Counting the bound states of a sum of exponentials

(a) A particle in three dimensions has H = −∇² + V with V = −4e^(−r) − 4e^(−3r) (ħ²/2m = 1). How many levels E₀ < E₁ < … lie below the continuum among s states? Also enclose the highest of them.
(b) As in (a), with V = −4e^(−r) − 10e^(−3r).

Bounds are rounded outwards (lower ones down, upper ones up). Gaps and percentages come from the rounded numbers as printed.

(a) All levels below are those among s states. On u = rψ, with u(0) = 0, H acts as −u″ + Vu. Put z = 1 − e^(−r) ∈ (0, 1), so that z′ = 1 − z and V = −8 + 16z − 12z² + 4z³. The continuum starts at 0, which is also the min–max value of any level that doesn't exist.

The Hulthén potential V₀ = −4/z has levels eₙ = −(4 + (n + 1)²)²/(2n + 2)² while (n + 1)² < 4, and a continuum from −4. Since
  z(V − V₀ − 4) = 4 − 12z + 16z² − 12z³ + 4z⁴ = (1 − z)²[(z − 2)² + 3z²] ≥ 0
min–max gives E₁ ≥ −4 + 4 = 0. So there is at most one level among s states.

Take u = (1 + 3z/2)φ with φ = z e^(−3r/4), so that u′/φ = 1/z + 5/4 − 33z/8. Averaging over the normalized φ², ⟨zⁿ⁺¹⟩/⟨zⁿ⟩ = 2(n + 3)/(2n + 9), so ⟨1/z²⟩ = 35/8, ⟨1/z⟩ = 7/4, ⟨z⟩ = 2/3, ⟨z²⟩ = 16/33, ⟨z³⟩ = 160/429, ⟨z⁴⟩ = 128/429 and ⟨z⁵⟩ = 1792/7293. Then
  norm = ⟨1 + 3z + 9z²/4⟩ = 1 + 2 + 12/11 = 45/11
  kinetic = ⟨1/z² + 5/(2z) − 107/16 − 165z/16 + 1089z²/64⟩ = 35/8 + 35/8 − 107/16 − 55/8 + 33/4 = 55/16
  potential = ⟨−8 − 8z + 18z² + 4z³ − 15z⁴ + 9z⁵⟩ = −8 − 16/3 + 96/11 + 640/429 − 640/143 + 5376/2431 = −39224/7293
and E₀ ≤ (55/16 − 39224/7293)/(45/11) < −0.4744. That is below 0, so the count among s states is exactly one.

For real W(r), integrating ‖u′ + Wu‖² by parts gives H = A†A + U, with A = d/dr + W and U = V + W′ − W² (it is enough to treat u that vanish near r = 0). As A†A ≥ 0, E₀ ≥ inf U, and a number lies under U if the difference can be written with no negative term. With W = a/z + b + kz, U = −(a² + a)/z² + (a − 2ab)/z − 2ak − b² + k − 8 + (−2bk − k + 16)z − (k² + 12)z² + 4z³, and inf U is largest near a = −1.00, b = 1.08 and k = 0.651. For W = −1/z + 16/15 + 2z/3,
  W′ = 1/z² − 1/z + 2/3 − 2z/3 and W² = 1/z² − 32/(15z) − 44/225 + 64z/45 + 4z²/9
  U = 17/(15z) − 1606/225 + 626z/45 − 112z²/9 + 4z³
  z(U + 121/225) = 17/15 − 33z/5 + 626z²/45 − 112z³/9 + 4z⁴ = (1 − z)[(z − 1/2)²(40/9 − 4z) + (1/45)(1 − z)] ≥ 0
so E₀ ≥ −121/225 > −0.5378.

So −0.5378 ≤ E₀ ≤ −0.4744, a gap of 13% of its binding energy. Numerically (uncertified) E₀ ≈ −0.47696. On the same scale the lower bound misses it by 13%, and the upper by 0.54%.

(b) Put z = 1 − e^(−r) ∈ (0, 1), so that z′ = 1 − z and V = −14 + 34z − 30z² + 10z³.

The Hulthén potential V₀ = −4/z has levels eₙ = −(4 + (n + 1)²)²/(2n + 2)² while (n + 1)² < 4, and a continuum from −4. Since
  z(V − V₀ − 4) = 4 − 18z + 34z² − 30z³ + 10z⁴ = (1 − z)²[10(z − 1/2)² + 3/2] ≥ 0
min–max gives E₁ ≥ −4 + 4 = 0. So there is at most one level among s states.

Take u = (1 + z)φ with φ = z e^(−r), so that u′/φ = 1/z − 3z. Averaging over the normalized φ², ⟨zⁿ⁺¹⟩/⟨zⁿ⟩ = (n + 3)/(n + 5), so ⟨1/z²⟩ = 6, ⟨z⟩ = 3/5, ⟨z²⟩ = 2/5, ⟨z³⟩ = 2/7, ⟨z⁴⟩ = 3/14 and ⟨z⁵⟩ = 1/6. Then
  norm = ⟨1 + 2z + z²⟩ = 1 + 6/5 + 2/5 = 13/5
  kinetic = ⟨1/z² − 6 + 9z²⟩ = 6 − 6 + 18/5 = 18/5
  potential = ⟨−14 + 6z + 24z² − 16z³ − 10z⁴ + 10z⁵⟩ = −14 + 18/5 + 48/5 − 32/7 − 15/7 + 5/3 = −614/105
and E₀ ≤ (18/5 − 614/105)/(13/5) = −236/273 < −0.8644. That is below 0, so the count among s states is exactly one.

With W = a/z + bz + kz², U = −(a² + a)/z² + a/z − 2ab + b − 14 + (−2ak − b + 2k + 34)z − (b² + 2k + 30)z² + (10 − 2bk)z³ − k²z⁴, and inf U is largest near a = −0.835, b = 4.25 and k = −2.74. For W = −5/(6z) + 17z/4 − 11z²/4,
  W′ = 5/(6z²) − 5/(6z) + 17/4 − 39z/4 + 11z²/2 and W² = 25/(36z²) − 85/12 + 55z/12 + 289z²/16 − 187z³/8 + 121z⁴/16
  U = 5/(36z²) − 5/(6z) − 8/3 + 59z/3 − 681z²/16 + 267z³/8 − 121z⁴/16
  z²(U + 17/16) = 5/36 − 5z/6 − 77z²/48 + 59z³/3 − 681z⁴/16 + 267z⁵/8 − 121z⁶/16 = (z − 1/4)²[(z − 3/4)²[z(73/4 − 121z/16) + 427/128] + (z − 419/768)² + 7559/589824] + (1301/589824 − 13z/24576) ≥ 0
so E₀ ≥ −17/16 = −1.0625.

So −1.0625 ≤ E₀ ≤ −0.8644, a gap of 23% of its binding energy. Numerically (uncertified) E₀ ≈ −0.86623. On the same scale the lower bound misses it by 23%, and the upper by 0.21%.